Which operators carry a lower bound: 3 electrons in 3 orbitals of H₃C···H···AlH₂ with H1 1.48 Å from C and 1.67 Å from Al

The reacting complex H₃C···H···AlH₂, with H1 1.48 Å from C and 1.67 Å from Al, in a straight line. We keep 3 electrons in 3 atom-centred combinations of ROHF/6-31G orbitals of the doublet, and freeze the other 22. They are 1 = s(H1), 2 = sp(C), 3 = sp(Al).

Let a_p and b_p remove an up and a down electron from orbital p, and E_pq = a_p†a_q + b_p†b_q. Then H = Σ h_pq E_pq + ½ Σ (pq|rs) (E_pq E_rs − δ_qr E_ps) is defined by these rounded integrals, with h_pq = h_qp and (pq|rs) = (qp|rs) = (rs|pq). Any others are set to zero. That can drop small repulsion integrals. With that and the rounding, this H is only a model of the active space. Energies are in millihartree.
h11 = −1218, h22 = −1035, h33 = −775, h12 = −233, h13 = −274, h23 = 10
(11|11) = 867, (11|22) = 401, (11|33) = 361, (22|22) = 639, (22|33) = 211, (33|33) = 384
(12|12) = 9, (13|13) = 12
(11|23) = 3, (22|12) = −2, (22|23) = 18, (33|12) = −2, (33|13) = 18, (33|23) = −4

E₀ is the lowest energy of this finite-basis H for N↑ = 2 up and N↓ = 1 down electrons. Write u_p = a_p†a_p and d_p = b_p†b_p for the occupations. ⟨H⟩ is linear in the moments, the expectation values of normal-ordered products, which make up the reduced density matrices (RDMs). As H is real, we can take the state to be real, so that a product and its adjoint have the same moment. Minimizing ⟨H⟩ over all values of the moments that meet a chosen set of necessary conditions is a semidefinite program, and gives a lower bound (the variational 2-RDM method, or bootstrap).

The N-representability conditions that we impose are:
- Sum rules: ⟨(N↑ − 2)X⟩ = ⟨(N↓ − 1)X⟩ = 0, where X is 1, a_p†a_q or b_p†b_q.
- Box bounds: a product of occupations has a moment between 0 and 1, and any other moment is within ±0.5.
- ⟨A†A⟩ ≥ 0 for each single operator A that is a product of one or two creators or annihilators.
- The square O†O has ⟨O†O⟩ ≥ 0 for every real combination O of the operators in a chosen basis, so that their moment matrix ⟨A†B⟩ is positive semidefinite. It has a block for each way of changing N↑ and N↓: a†a (with b†b and 1), a†b, b†a, aa, ba, bb, a†a†, a†b†, b†b†, a, b, a† and b†. Complete blocks give the P (pair), Q (hole pair) and G (particle–hole) conditions.

This H is small enough to diagonalize, so we do that first. To make a trial state, we take the main kets of the exact lowest state, and optimize and round their amplitudes. This trial state, which we don't normalize, gives an upper bound. In its kets, pq creates the singlet pair a_p†b_q† + a_q†b_p†, pp creates a_p†b_p†, and a lone p creates a_p†.
ψ = 50|11 2⟩ + 42|13 2⟩ − 40|22 3⟩ + 40|33 2⟩ − 32|11 3⟩ − 32|12 3⟩ − 30|22 1⟩ + 19|33 1⟩
Its energy is U ≈ −2594.012, and its correlation energy, counted from the determinant of its most occupied natural orbitals, is 20. The orbitals hold 1.02, 1.07 and 0.91 electrons. By the gap we mean U minus the lower bound, and by a gain or loss a rise or fall of the lower bound. We also use E₀ to judge our progress and decide when to stop.

We start with all 79 operators in the basis. The bound is then −2594.045, and the gap is 0.033. Adding the T1 and T2 conditions as well, ⟨O†O + OO†⟩ ≥ 0 for every cubic O, would leave 0.033. The question is which of our operators the bound needs, if we let the gap grow to a limit of about 2.3. Choices are made before rounding, and ties or very near ties are broken arbitrarily. Gains, losses and computed bounds follow from the rounded gaps, so a very small gain or loss shows as zero. Moments, matrix entries, weights and other diagnostics are each rounded from unrounded values, so they can disagree in the last digits, or show as zero when small. Numbers are computed in floating point unless they are called proved. Proved bounds are rounded outwards, and the windows between them come from the printed numbers, as do percentages. By the minimizer we mean the optimal moments, taken near their analytic centre if they aren't unique.

Leaving aside the smallest blocks:
block | operators | gap without it | gap with no other block
a†a | 19 | 0.033 | 0.554
a†b | 9 | 0.033 | 0.033
b†a | 9 | 0.033 | 480
ba | 9 | 0.033 | 205.1
a†b† | 9 | 0.033 | 239.0

The dual solution is a certificate: it writes ⟨H⟩ as the bound plus nonnegative terms, such as weighted squares. A term's slack is its value in ψ, so the slacks add up to the gap and show where the bound, or ψ, falls short. In a tight certificate, an operator's square can therefore have a large weight only if the operator nearly annihilates ψ. A certificate's split into squares isn't unique, so squares that we quote in different places can come from different splits.

These are some of the certificate's main squares:
weight | operator | slack
349 | a2†b1 + 0.31 a1†b1 − 0.3 a2†b2 − 0.17 a2†b3 + … | 0.007
286 | a1†b2 + 0.36 a2†b2 − 0.32 a1†b1 + 0.29 a3†b2 + … | 0.002
251 | a3†b1 − 0.42 a3†b3 + 0.3 a1†b1 − 0.29 a3†b2 + … | 0.002
233 | a1†b3 + 0.36 a3†b3 − 0.33 a1†b1 + 0.12 a2†b2 + … | 0.0002
149 | b1a1 − 0.41 b3a1 − 0.35 b1a3 − 0.31 b2a1 + … | 0.004
139 | a1†b1† + 0.39 a3†b1† + 0.37 a2†b1† + 0.27 a1†b3† + … | 0.001
90 | d1 + 0.54 u1 − 0.38 b1†b2 − 0.94 + … | 0.002
The operator a2†b1 + 0.5 a1†b1 puts an electron into the bonding combination of sp(C) and s(H1), φ2 + 0.5φ1 (where φ_p is orbital p), which already holds 0.99 up electrons. So its square averages to only 0.0015 in ψ, against 0.063 for a2†b1 alone.
The operator a1†b2 − 0.6 a1†b1 takes an electron from the antibonding combination of sp(C) and s(H1), φ2 − 0.6φ1, which holds only 0.008 down electrons. So its square averages to only 0.0012 in ψ, against 0.10 for a1†b2 alone.
The operator a3†b1 + 0.8 a1†b1 puts an electron into the bonding combination of sp(Al) and s(H1), φ3 + 0.8φ1, which already holds 0.99 up electrons. So its square averages to only 0.0052 in ψ, against 0.15 for a3†b1 alone.

We first remove the whole of blocks a†b, b†a, aa, ba, bb, a†a†, b†b†, a, b, a† and b†, which leaves a gap of 0.034. We then try removing each operator in turn, and drop u2, d2 and a1†b2†, which add little. That leaves a gap of 0.035. From here we remove one operator at a time. Removing an operator is like adding an infinite ε to its diagonal entry in the moment matrix. As ε grows, the bound falls at the rate Z, the operator's diagonal entry in the certificate's Gram matrix. But Z shrinks as other operators take over, at first over the range r = −Z/(dZ/dε). So Zr is a rough guide to the loss. It is usually too low, and far too low if the others can't take over fully. One extra solve gives Z and r for every operator, from the interior-point solver's Hessian on the central path at a barrier weight of gap/200. The first time, we try every removal by solving again. After that we try the four with the least Zr, five at random, and those that lost least when last tried. We take the one that loses least, and the tables show it with a random sample of the others that we tried.

Next we remove a1†b3†, which leaves a gap of 0.039.

With 24 operators left, the gap is 0.039. We try 11 removals, and show 8.
operator | Z | r | Zr | loss
u1 | 594 | 0.0041 | 2.4 | 7.46
a1†b1† | 20 | 0.00086 | 0.017 | 0.394
a2†b1† | 109 | 0.00039 | 0.043 | 0.260
a2†b2† | 89 | 0.00023 | 0.020 | 0.084
a2†b3† | 38 | 0.00055 | 0.021 | 0.125
a3†b1† | 134 | 0.00028 | 0.038 | 0.369
a3†b2† | 34 | 0.0010 | 0.034 | 0.211
a3†b3† | 63 | 0.00048 | 0.030 | 0.141
We remove a2†b2†, which puts a pair into sp(C). That makes d1 matter more: its loss rises from 28.20 to 62.3.
The new minimizer has ⟨d2⟩ = 0.2185 (0.2169 in ψ). For A = a2†b1†, B = a2†b2† and C = a2†b3†,
⟨A†A⟩ = 1 − ⟨u2⟩ − ⟨d1⟩ + ⟨u2d1⟩ = 0.0862
⟨A†B⟩ = −⟨b1†b2⟩ + ⟨u2b1†b2⟩ = −0.0635, ⟨B†B⟩ = 1 − ⟨u2⟩ − ⟨d2⟩ + ⟨u2d2⟩ = 0.0837
⟨A†C⟩ = −⟨b1†b3⟩ + ⟨u2b1†b3⟩ = −0.0375, ⟨B†C⟩ = −⟨b2†b3⟩ + ⟨u2b2†b3⟩ = −0.0384, ⟨C†C⟩ = 1 − ⟨u2⟩ − ⟨d3⟩ + ⟨u2d3⟩ = 0.126
So O = A + B + 0.6C has ⟨O†O⟩ = −0.0028, against less than 0.00001 in ψ.

With 23 operators left, the gap is 0.123. We try 11 removals, and show 5.
operator | Z | r | Zr | loss
d1 | 613 | 0.014 | 8.6 | 62.3
b2†b3 | 52 | 0.0053 | 0.28 | 1.022
d3 | 382 | 0.011 | 4.2 | 40.5
a3†b2† | 11 | 0.011 | 0.12 | 0.327
a3†b3† | 14 | 0.0044 | 0.062 | 0.074
We remove a3†b3†, which puts a pair into sp(Al).
The new minimizer has ⟨a1†b1†b3a3⟩ = 0.118 (0.123 in ψ; coefficient 24 in ⟨H⟩, counting every term with this moment) and ⟨a2†b3†b1a3⟩ = −0.0804 (−0.0827 in ψ; coefficient 0 in ⟨H⟩). For A = a3†b1†, B = a1†b1†, C = a3†b3† and D = a2†b3†,
⟨A†A⟩ = 1 − ⟨u3⟩ − ⟨d1⟩ + ⟨u3d1⟩ = 0.1665
⟨A†B⟩ = −⟨a1†a3⟩ + ⟨d1a1†a3⟩ = −0.1785, ⟨B†B⟩ = 1 − ⟨u1⟩ − ⟨d1⟩ + ⟨u1d1⟩ = 0.1968
⟨A†C⟩ = −⟨b1†b3⟩ + ⟨u3b1†b3⟩ = −0.1296, ⟨B†C⟩ = ⟨a1†b1†b3a3⟩ = 0.1176, ⟨C†C⟩ = 1 − ⟨u3⟩ − ⟨d3⟩ + ⟨u3d3⟩ = 0.2079
⟨A†D⟩ = ⟨a2†b3†b1a3⟩ = −0.0804, ⟨B†D⟩ = ⟨a1†b1†b3a2⟩ = 0.0763, ⟨C†D⟩ = −⟨a2†a3⟩ + ⟨d3a2†a3⟩ = 0.1552, ⟨D†D⟩ = 1 − ⟨u2⟩ − ⟨d3⟩ + ⟨u2d3⟩ = 0.1249
So O = A + 0.7B + 0.65C − 0.6D has ⟨O†O⟩ = −0.0043, against 0.00028 in ψ.

With 22 operators left, the gap is 0.197. We try 9 removals, and show 8.
operator | Z | r | Zr | loss
a1†a2 | 54 | 0.011 | 0.59 | 5.03
d1 | 622 | 0.015 | 9.3 | 66.4
b1†b2 | 105 | 0.020 | 2.1 | 6.70
d3 | 379 | 0.017 | 6.4 | 64.3
a2†b1† | 29 | 0.0066 | 0.19 | 0.263
a2†b3† | 9.1 | 0.010 | 0.091 | 0.263
a3†b1† | 17 | 0.0078 | 0.13 | 0.266
a3†b2† | 5.6 | 0.020 | 0.11 | 0.254
We remove a3†b2†, which puts a pair into sp(C) and sp(Al).
The new minimizer has ⟨u2d1⟩ = 0.4886 (0.4909 in ψ) and ⟨a2†b1†b2a3⟩ = −0.1006 (−0.0985 in ψ; coefficient 0 in ⟨H⟩). For A = a2†b1†, B = a2†b3†, C = a3†b2† and D = a1†b1†,
⟨A†A⟩ = 1 − ⟨u2⟩ − ⟨d1⟩ + ⟨u2d1⟩ = 0.0867
⟨A†B⟩ = −⟨b1†b3⟩ + ⟨u2b1†b3⟩ = −0.0374, ⟨B†B⟩ = 1 − ⟨u2⟩ − ⟨d3⟩ + ⟨u2d3⟩ = 0.1258
⟨A†C⟩ = ⟨a2†b1†b2a3⟩ = −0.1006, ⟨B†C⟩ = ⟨a2†b3†b2a3⟩ = −0.0829, ⟨C†C⟩ = 1 − ⟨u3⟩ − ⟨d2⟩ + ⟨u3d2⟩ = 0.2601
⟨A†D⟩ = −⟨a1†a2⟩ + ⟨d1a1†a2⟩ = −0.1263, ⟨B†D⟩ = ⟨a1†b1†b3a2⟩ = 0.0726, ⟨C†D⟩ = ⟨a1†b1†b2a3⟩ = 0.1153, ⟨D†D⟩ = 1 − ⟨u1⟩ − ⟨d1⟩ + ⟨u1d1⟩ = 0.196
So O = A + 0.4B + 0.4C + 0.24D has ⟨O†O⟩ = −0.0017, against 0.0021 in ψ.

With 21 operators left, the gap is 0.451. We try 9 removals.
operator | Z | r | Zr | loss
a1†a2 | 42 | 0.012 | 0.50 | 5.41
a2†a3 | 107 | 0.0080 | 0.86 | 2.256
a3†a2 | 28 | 0.0066 | 0.18 | 0.685
d1 | 628 | 0.013 | 8.2 | 84.5
b2†b3 | 50 | 0.0058 | 0.29 | 0.821
a1†b1† | 56 | 0.0037 | 0.21 | 0.103
a2†b1† | 13 | 0.0043 | 0.056 | 0.094
a2†b3† | 0.57 | 0.039 | 0.022 | 0.039
a3†b1† | 36 | 0.0039 | 0.14 | 0.103
We remove a2†b3†, which puts a pair into sp(C) and sp(Al).
The new minimizer has ⟨u1d1⟩ = 0.211 (0.217 in ψ) and ⟨d1a1†a3⟩ = 0.2257 (0.2277 in ψ; coefficient 0 in ⟨H⟩). For A = a1†b1†, B = a3†b1†, C = a2†b1† and D = a2†b3†,
⟨A†A⟩ = 1 − ⟨u1⟩ − ⟨d1⟩ + ⟨u1d1⟩ = 0.19561
⟨A†B⟩ = −⟨a1†a3⟩ + ⟨d1a1†a3⟩ = −0.17848, ⟨B†B⟩ = 1 − ⟨u3⟩ − ⟨d1⟩ + ⟨u3d1⟩ = 0.16720
⟨A†C⟩ = −⟨a1†a2⟩ + ⟨d1a1†a2⟩ = −0.12661, ⟨B†C⟩ = −⟨a2†a3⟩ + ⟨d1a2†a3⟩ = 0.11077, ⟨C†C⟩ = 1 − ⟨u2⟩ − ⟨d1⟩ + ⟨u2d1⟩ = 0.0871
⟨A†D⟩ = ⟨a1†b1†b3a2⟩ = 0.0714, ⟨B†D⟩ = ⟨a2†b3†b1a3⟩ = −0.0848, ⟨C†D⟩ = −⟨b1†b3⟩ + ⟨u2b1†b3⟩ = −0.0376, ⟨D†D⟩ = 1 − ⟨u2⟩ − ⟨d3⟩ + ⟨u2d3⟩ = 0.126
So O = A + 0.84B + 0.4C + 0.1D has ⟨O†O⟩ = −0.00089, against 0.00088 in ψ.

With 20 operators left, the gap is 0.490. We try 6 removals.
operator | Z | r | Zr | loss
u1 | 524 | 0.0067 | 3.5 | 57.0
a1†a2 | 42 | 0.011 | 0.46 | 5.43
a3†a2 | 29 | 0.0065 | 0.19 | 0.700
a1†b1† | 49 | 0.0026 | 0.13 | 0.064
a2†b1† | 18 | 0.0041 | 0.074 | 0.064
a3†b1† | 22 | 0.0041 | 0.090 | 0.064
We remove a1†b1†, which puts a pair into s(H1). That makes the constant matter more: its loss rises from 47.3 to 82.4.
The new minimizer has ⟨u1d1⟩ = 0.212 (0.217 in ψ) and ⟨d1a1†a3⟩ = 0.2248 (0.2277 in ψ; coefficient 0 in ⟨H⟩). For A = a1†b1†, B = a3†b1† and C = a2†b1†,
⟨A†A⟩ = 1 − ⟨u1⟩ − ⟨d1⟩ + ⟨u1d1⟩ = 0.1948
⟨A†B⟩ = −⟨a1†a3⟩ + ⟨d1a1†a3⟩ = −0.1794, ⟨B†B⟩ = 1 − ⟨u3⟩ − ⟨d1⟩ + ⟨u3d1⟩ = 0.1677
⟨A†C⟩ = −⟨a1†a2⟩ + ⟨d1a1†a2⟩ = −0.1272, ⟨B†C⟩ = −⟨a2†a3⟩ + ⟨d1a2†a3⟩ = 0.1108, ⟨C†C⟩ = 1 − ⟨u2⟩ − ⟨d1⟩ + ⟨u2d1⟩ = 0.0869
So O = A + 0.7B + 0.6C has ⟨O†O⟩ = −0.0025, against 0.00004 in ψ.

Next we remove these, with the gap after each: a2†b1† → 0.554; a3†b1† → 0.554.

With 17 operators left, the gap is 0.554. We try 10 removals, and show 8.
operator | Z | r | Zr | loss
a1†a2 | 40 | 0.011 | 0.44 | 5.66
a2†a1 | 200 | 0.012 | 2.4 | 5.29
a2†a3 | 110 | 0.0080 | 0.88 | 2.246
a3†a2 | 29 | 0.0064 | 0.19 | 0.875
u3 | 387 | 0.0065 | 2.5 | 66.3
b2†b3 | 52 | 0.0062 | 0.32 | 0.858
b3†b1 | 56 | 0.013 | 0.73 | 4.05
b3†b2 | 39 | 0.0081 | 0.32 | 1.880
We remove b2†b3, which moves an electron from sp(Al) to sp(C).
The new minimizer has ⟨a1†b2†b3a3⟩ = 0.039 (0.074 in ψ; coefficient 0 in ⟨H⟩). For A = b2†b3, B = a2†a1, C = a3†a1 and D = b2†b1,
⟨A†A⟩ = ⟨d3⟩ − ⟨d2d3⟩ = 0.232
⟨A†B⟩ = ⟨a1†b2†b3a2⟩ = 0.086, ⟨B†B⟩ = ⟨u1⟩ − ⟨u1u2⟩ = 0.149
⟨A†C⟩ = ⟨a1†b2†b3a3⟩ = 0.039, ⟨B†C⟩ = −⟨u1a2†a3⟩ = 0.208, ⟨C†C⟩ = ⟨u1⟩ − ⟨u1u3⟩ = 0.320
⟨A†D⟩ = ⟨b1†b3⟩ − ⟨d2b1†b3⟩ = 0.348, ⟨B†D⟩ = ⟨a1†b2†b1a2⟩ = 0.142, ⟨C†D⟩ = ⟨a1†b2†b1a3⟩ = 0.140, ⟨D†D⟩ = ⟨d1⟩ − ⟨d1d2⟩ = 0.547
So O = A − 0.9B + 0.7C − 0.6D has ⟨O†O⟩ = −0.038, against 0.030 in ψ.

Every removal that we try now would take the gap past our limit, so we stop. A check of all the removals shows that the cheapest, of a3†a2, would raise it to 2.572. We end with these 16 operators, for which the bound is −2595.424 and the gap is 1.412:
Block a†a: all but u2, d2 and b2†b3

Losses don't add. Two operators that can stand in for each other lose more together than the sum, and two that need each other lose less. We try a random 40 of the 120 pairs that share an orbital or a block. These are the three that lose most relative to the sum, the two that lose least, and two more at random:
A | B | without A | without B | without both
u1 | d1 | 95.3 | 95.9 | 110.0
a1†a2 | a2†a1 | 6.35 | 5.78 | 30.3
a1†a3 | a3†a1 | 11.85 | 6.54 | 61.8
a2†a1 | a2†a3 | 5.78 | 2.66 | 21.12
a2†a3 | d3 | 2.66 | 64.5 | 64.8
u3 | b3†b2 | 65.7 | 25.57 | 75.6
d1 | b3†b1 | 95.9 | 6.87 | 103.9

For comparison, a greedy search upwards from an empty basis picks these, with the gap after each: b1†b2†, b1†b3† and b2†b3† → 464; a1†a3 and a2†a3 → 422; a2a1 and a3a2 → 315; a1†b3†, a2†b3†, a3†b1† and a3†b3† → 244.2; a2†b2† → 222.0; a1†b1†, a1†b2† and a2†b1† → 116.9; a3†b2† → 50.7.

For a proof in whole numbers, we take the conditions that we chose, and leave out operators or split blocks wherever that loses little. We then search for whole numbers near their sum-of-squares certificate for 10⟨H⟩, by lattice reduction and simulated annealing. Each Gram matrix Z below is given by its lower triangle. It is positive semidefinite, since in Gaussian elimination every pivot is positive, and so Σ Z_AB ⟨A†B⟩ ≥ 0.

1: 12388
d1: −6436 6667
u1: −7194 3520 5745
u3: −5672 1940 2077 4153
d3: −4936 1926 1940 3005 3235
b1†b3: 117 −2289 −194 509 1127 2240
a2†a1: −2895 615 2551 1187 400 −57 1923
a3†a1: −513 315 1638 −1173 −206 251 267 1714
b1†b2: 2327 −2541 −924 −793 −1219 488 221 −75 1272
a2†a3: 2237 −380 −1695 −1232 −556 −44 −1341 39 −112 1091
a1†a3: 659 −315 −1534 644 386 135 −796 −1007 −89 426 922
b2†b1: −2127 1948 944 793 987 −336 −43 89 −877 46 75 696
b3†b1: −168 1135 194 −329 −400 −859 60 −15 −330 90 −131 227 482
a1†a2: 1543 −595 −1434 −345 −400 −60 −625 −561 133 459 479 −131 57 433
a3†a2: −576 230 −209 820 336 −90 72 −651 −46 −82 401 112 44 179 373
b3†b2: 504 −286 −150 −220 −532 −304 0 0 316 0 0 −168 −29 0 0 291
Pivots: 12388, 3323, 1553, 191, 220, 16, 149, 4.4, 0.66, 8.2, 0.14, 0.13, 2.1, 3.4, 0.17, 0.17

Sum rules: (N↑ − 2)(−2937 + 2337 u1 − 2174 a1†a2 − 2324 a1†a3 + 3939 u2 + 5360 a2†a3 − 365 u3 − 270 d1 − 40 b1†b2 + 2110 d2 + 360 b2†b3 − 2170 d3) + (N↓ − 1)(−7693 + 1900 u1 − 40 a1†a2 + 4280 u2 + 360 a2†a3 − 189 d1 + 366 b1†b2 + 632 b1†b3 − 125 d2 + 2062 b2†b3 − 3676 d3)
Subtract the averages of all these from 10⟨H⟩. For example, these coefficients of 10⟨H⟩ split as follows:
⟨a1†a2⟩: −4660 = −6874 (a†a) + 2214 (sum rules)
⟨a1†a3⟩: −5480 = −7804 (a†a) + 2324 (sum rules)
⟨b1†b2⟩: −4660 = −4740 (a†a) + 80 (sum rules)
⟨b1†b3⟩: −5480 = −5480 (a†a)
⟨u2b2†b3⟩: 360 = 360 (sum rules)
⟨u3b1†b3⟩: 360 = 360 (a†a)
The remainder is −25955 + 6202⟨d1d2⟩ + 6225⟨d1d3⟩ + 6202⟨d2d3⟩, which by the box bounds is at least −25955.
So E₀ ≥ −25955/10. The computed bound was −2595.424, so this shorter proof gives up 0.076.

With the trial state, we have proved −2595.500 ≤ E₀ ≤ −2594.011, a window of 1.489, or 7.4% of ψ's correlation energy. Our earlier diagonalization gave E₀ ≈ −2594.045, so the lower bound is off by 1.455 and the upper by 0.034.